Is there a complete gap above band 4 of a square lattice with plane group p4?

An atom in the infinite continuum has H = −∇² + V with

V = 5 [cos(2x + y) + cos(x − 2y)] − 4 [cos(2x − y) + cos(x + 2y)].

Lengths are in units of a/2π and energies of (2πħ/a)²/2m, for a square of side a. Reciprocal vectors G = (h, j) have integer entries, and |G|² = h² + j². Bound Δ = min E₅(k) − max E₄(k), over the whole Brillouin zone of the primitive cell.

Bounds are rounded outwards (lower ones down, upper ones up), and squared distances are rounded up. Percentages and bounds on Δ come from the printed numbers, unless marked “before rounding” or “by slope”.

Term by term V ≥ −(5×2 + 4×2) = −18, and subdividing the cell proves V ≥ v = −14. Treated as separate oscillators (uncertified), the wells give Δ ≈ 6.8.

well at (in units of π) | per primitive cell | V | curvatures κ | quanta √(2κ) | lowest level
(0.29, 0.68) | 4 | −13.9 | 27.9, 41.7 | 7.47, 9.13 | −5.6
(1, 1) | 1 | −2.0 | 5.00, 5.00 | 3.16, 3.16 | 1.2

Symmetry and time reversal leave 1/4 of the zone, a triangle with corners Γ = (0, 0), M = (1/2, 1/2) and M′ = (1/2, −1/2), where |k|² ≤ 1/2. Plane waves up to a cutoff give upper bounds. On the rest H(k) ≥ d(G) = (|G| − |k|max)² − 14. If every d exceeds −0.6, subtracting Σ V|G⟩⟨G|V/(d + 0.6) over them (Schur) gives a lower matrix, whose levels below −0.6 are lower bounds at every k. Where a coarse search puts the edges, the two matrices give:

G² up to | waves | least d | E₄ at M | E₅ at Γ
2 | 9 | (√4 − 0.707)² − 14 ≈ −12.3 | ≤ 0.51, no lower bound | ≤ 0.80, no lower bound
5 | 21 | (√8 − 0.707)² − 14 ≈ −9.5 | ≤ −3.35, no lower bound | ≤ 0.65, no lower bound
13 | 45 | (√16 − 0.707)² − 14 ≈ −3.2 | ≤ −5.60, no lower bound | ≤ −0.58, no lower bound
29 | 97 | (√32 − 0.707)² − 14 ≈ 10.5 | [−6.338, −6.268] | [−0.885, −0.860]
53 | 177 | (√58 − 0.707)² − 14 ≈ 33.7 | [−6.30232, −6.30166] | [−0.87132, −0.87100]

With 177 waves, the symmetry points and corners show that Δ ≤ −0.87 + 6.31 = 5.44:

k | levels for V = 0 | lower bands, roughly | E₄ | E₅
Γ | 0, 1 (×4) | −6.4, −6.3, −6.3 | [−6.31, −6.30] | [−0.88, −0.87]
X = (1/2, 0) | 1/4 (×2), 5/4 (×4) | −6.3, −6.3, −6.3 | [−6.31, −6.30] | [−0.78, −0.77]
M | 1/2 (×4), 5/2 (×8) | −6.3, −6.3, −6.3 | [−6.31, −6.30] | [−0.72, −0.71]

In between, use that H(k) − |k|² is affine in k. Cut the domain into six cells and freeze the four lowest states of each centre. Their top Ritz value is at least E₄ and convex in k, so the corners prove E₄ ≤ −6.22:

corners | top Ritz value there
Γ, (1/4, 1/4), (1/2, 0) | −6.23, −6.27, −6.23
Γ, (1/2, 0), (1/4, −1/4) | −6.23, −6.22, −6.27
(1/4, −1/4), (1/2, −1/4), M′ | −6.26, −6.28, −6.26
(1/4, −1/4), (1/2, 0), (1/2, −1/4) | −6.26, −6.26, −6.28
(1/4, 1/4), (1/2, 1/4), (1/2, 0) | −6.26, −6.28, −6.26
(1/4, 1/4), M, (1/2, 1/4) | −6.26, −6.26, −6.28

For E₅, cut the domain afresh, and in each cell add to the lower matrix a large multiple of the projector on the centre's four lowest states. That has rank four, so the least eigenvalue μ is still at most E₅. For any point c, μ − |k − c|² is concave in k, so its least value at the corners bounds the whole cell. With rounded entries this gives E₅ ≥ −0.91:

corners | μ there | c | squared distance to c | least difference
Γ, (1/4, 0), (1/4, −1/4) | −0.89, −0.85, −0.83 | (0.06, −0.06) | 0.01, 0.04, 0.08 | −0.91
Γ, (1/4, 1/4), (1/4, 0) | −0.89, −0.83, −0.85 | (0.06, 0.06) | 0.01, 0.08, 0.04 | −0.91
(1/4, −1/4), (1/2, 0), M′ | −0.82, −0.81, −0.76 | (0.43, −0.2) | 0.04, 0.05, 0.10 | −0.86
(1/4, 0), (1/4, 1/4), (1/2, 0) | −0.85, −0.83, −0.79 | (0.26, 0.08) | 0.01, 0.03, 0.07 | −0.86
(1/4, 0), (1/2, 0), (1/4, −1/4) | −0.85, −0.80, −0.83 | (0.28, −0.08) | 0.01, 0.06, 0.03 | −0.86
(1/4, 1/4), M, (1/2, 0) | −0.82, −0.76, −0.81 | (0.43, 0.2) | 0.04, 0.10, 0.05 | −0.86

Conversely, E₄ ≥ −6.30232 at M and E₅ ≤ −0.8710 at Γ, so Δ ≤ 5.43132. The slack is the distance to that, as a share of its size. Now bisect the worst cell repeatedly, each half keeping its parent's bound if that is better. Here the corner values and distances aren't rounded. For comparison, the last column uses only that √(E + 14) has slope at most 1 in k, with at least as many cells.

cells | max E₄ ≤ | min E₅ ≥ | Δ ≥ | slack | time | Δ ≥, by slope
1 + 1 | −6.01 | −1.14 | 4.87 | 10% | 27 ms | −1.27
6 + 6 | −6.229 | −0.895 | 5.334 | 1.8% | 0.2 s | 2.16
24 + 24 | −6.284 | −0.872 | 5.412 | 0.36% | 0.9 s | 3.83
100 + 24 | −6.2983 | −0.8714 | 5.4269 | 0.081% | 1.7 s | 4.67
400 + 24 | −6.3014 | −0.8714 | 5.4300 | 0.024% | 4.9 s | 5.08

So 5.4300 ≤ Δ ≤ 5.43132, and the gap is complete. Before rounding, the cutoff's uncertainty in the two levels behind the upper bound makes up 76% of this interval. Discarding the cells whose bounds rule them out puts the minimum within 0.045 of Γ, up to symmetry. The oscillator estimate is about 1.3 times the gap.

The same proof at other depths gives:

V scaled by | max E₄ | min E₅ | Δ
0.25 | [0.11, 0.14] | [0.90, 0.91] | [0.76, 0.80]
0.5 | [−1.75, −1.72] | [0.60, 0.61] | [2.32, 2.36]
0.75 | [−3.94, −3.91] | [0.06, 0.07] | [3.97, 4.01]
1 | [−6.30232, −6.3014] | [−0.8714, −0.8710] | [5.4300, 5.43132]